Local energies of the spin-(1, ½) XYZ chain with rhombic anisotropy

Each cell n ∈ ℤ has spins aₙ and bₙ of lengths 1 and ½ (ħ = 1), and

H = Σₙ [−aˣₙbˣₙ − bˣₙaˣₙ₊₁ − 0.25 (aʸₙbʸₙ + bʸₙaʸₙ₊₁) − 0.8 (aᶻₙbᶻₙ + bᶻₙaᶻₙ₊₁) − 0.5 [(aˣₙ)² − (aʸₙ)²]].

Bound the ground-state energy per cell, e, by Barta's inequality with Jastrow functions.

Bounds are rounded outwards (lower ones down, upper ones and ⟨H⟩ up). Gaps come from the printed bounds.

No off-diagonal element in the z basis is positive. The ground state is then nonnegative, so for any ψ > 0, e is an average of the local energy Hψ/ψ per cell over configurations, and at least its minimum. For spins of length s and z component m, put ψ = φ Π √binomial(2s, s + m). A step from m to m ± 1 then contributes s ∓ m in place of a square root. A pattern lists the sites in the order a₁, b₁, a₂, … and repeats. In patterns, +, 0 and − are m = 1, 0 and −1.

For φ = 1 the local energy is −2.05 on +↑, −0.95 on +↓, −1 on 0↑, −1.5 on +↑+↓ and −1.525 on +↑0↑, and a search of all patterns finds nothing lower than −2.05.

For φ = Πₙ u^((aᶻₙ)²), lowering aᶻₙ and lowering bᶻₙ multiplies φ by u^(−2aᶻₙ + 1); lowering aᶻₙ and raising bᶻₙ, by u^(−2aᶻₙ + 1); lowering bᶻₙ and lowering aᶻₙ₊₁, by u^(−2aᶻₙ₊₁ + 1); lowering bᶻₙ and raising aᶻₙ₊₁, by u^(2aᶻₙ₊₁ + 1); lowering aᶻₙ twice, by 1 (with the values before the move).

pattern | local energy | at u = 5/3
+↑ | −1.3 − 0.75u⁻¹ | −1.7500
+↓ | 0.3 − 1.25u⁻¹ | −0.4500
0↑ | −u | −1.6667
+↑+↓ | −0.5 − u⁻¹ | −1.1000
+↑0↑ | −0.65 − 0.375u⁻¹ − 0.5u | −1.7083

Each piece of the local energy depends on at most two consecutive spins, so a configuration is a path through overlapping words, and the lowest is a cycle. The table shows a few, including the lowest from a search of them all, the pattern +↑, so e ≥ −1.75.

For φ = Πₙ u^((aᶻₙ)²) v^(2 (aᶻₙbᶻₙ + bᶻₙaᶻₙ₊₁)), lowering aᶻₙ and lowering bᶻₙ multiplies φ by u^(−2aᶻₙ + 1) v^(−2bᶻₙ₋₁ − 2aᶻₙ − 2aᶻₙ₊₁ + 1); lowering aᶻₙ and raising bᶻₙ, by u^(−2aᶻₙ + 1) v^(−2bᶻₙ₋₁ + 2aᶻₙ + 2aᶻₙ₊₁ − 1); lowering bᶻₙ and lowering aᶻₙ₊₁, by u^(−2aᶻₙ₊₁ + 1) v^(−2aᶻₙ − 2aᶻₙ₊₁ − 2bᶻₙ₊₁ + 1); lowering bᶻₙ and raising aᶻₙ₊₁, by u^(2aᶻₙ₊₁ + 1) v^(−2aᶻₙ − 2aᶻₙ₊₁ + 2bᶻₙ₊₁ − 1); lowering aᶻₙ twice, by v^(−4bᶻₙ₋₁ − 4bᶻₙ).

pattern | local energy | at u = 7/5, v = 9/8
+↑ | −0.8 − 0.75u⁻¹v⁻⁴ − 0.5v⁻⁴ | −1.4466
+↓ | 0.8 − 1.25u⁻¹v⁴ − 0.5v⁴ | −1.4311
0↑ | −u | −1.4000
+↑+↓ | −0.5 − 0.375u⁻¹v⁻² − 0.625u⁻¹v² | −1.2767
+↓0↓ | 0.4 − 0.625u⁻¹v² − 0.25v⁴ − 0.5uv² | −1.4514003

With words of four spins, the search finds no cycle below the pattern +↓0↓, so e ≥ −1.4515.

A matrix-product state of bond dimension 16 gives e ≤ −1.3278. Each row below optimizes one factor for every product of z components of its type and of even degree. Distances count places in the order above. The factors printed above were simplified, so a row of the same type can do better. A gap is the distance to −1.3278 as a fraction of |e| ≈ 1.3278.

products | factors | e ≥ | gap | some lowest patterns | ⟨H⟩ in ψ | time
one site | 1 | −1.733 | 31% | +↑, 0↑ | −1.240 | 0.01 s
pairs, distance ≤ 1 | 3 | −1.446 | 8.9% | +↑, 0↑, 0↓ | −1.3234 | 0.01 s
pairs, distance ≤ 2 | 5 | −1.390 | 4.7% | +↑, 0↑0↓, +↑−↑+↓0↑0↓ | −1.32589 | 0.03 s
pairs, distance ≤ 3 | 7 | −1.375 | 3.6% | +↑, +↑−↓, +↓0↓ | −1.3264 | 0.07 s
pairs, distance ≤ 4 | 9 | −1.367 | 3.0% | +↑, +↑−↑, 0↑0↓ | −1.3263 | 0.2 s
degree ≤ 4, distance ≤ 2 | 9 | −1.354 | 2.0% | +↑, 0↑, −↑ | −1.32716 | 0.04 s
degree ≤ 4, distance ≤ 3 | 19 | −1.349 | 1.6% | +↑, +↓, 0↑ | −1.32753 | 0.2 s

So local energies and that state give −1.349 ≤ e ≤ −1.3278. The lower bound comes from the optimized factors of the row “degree ≤ 4, distance ≤ 3”, by a separate certificate that is not printed. For comparison, locally translation-invariant density matrices on six spins give e ≥ −1.3302 (0.4 s), a gap of 0.0024, which is 8.8 times narrower than the 0.0212 of local energies. Altogether, with those density matrices, −1.3302 ≤ e ≤ −1.3278.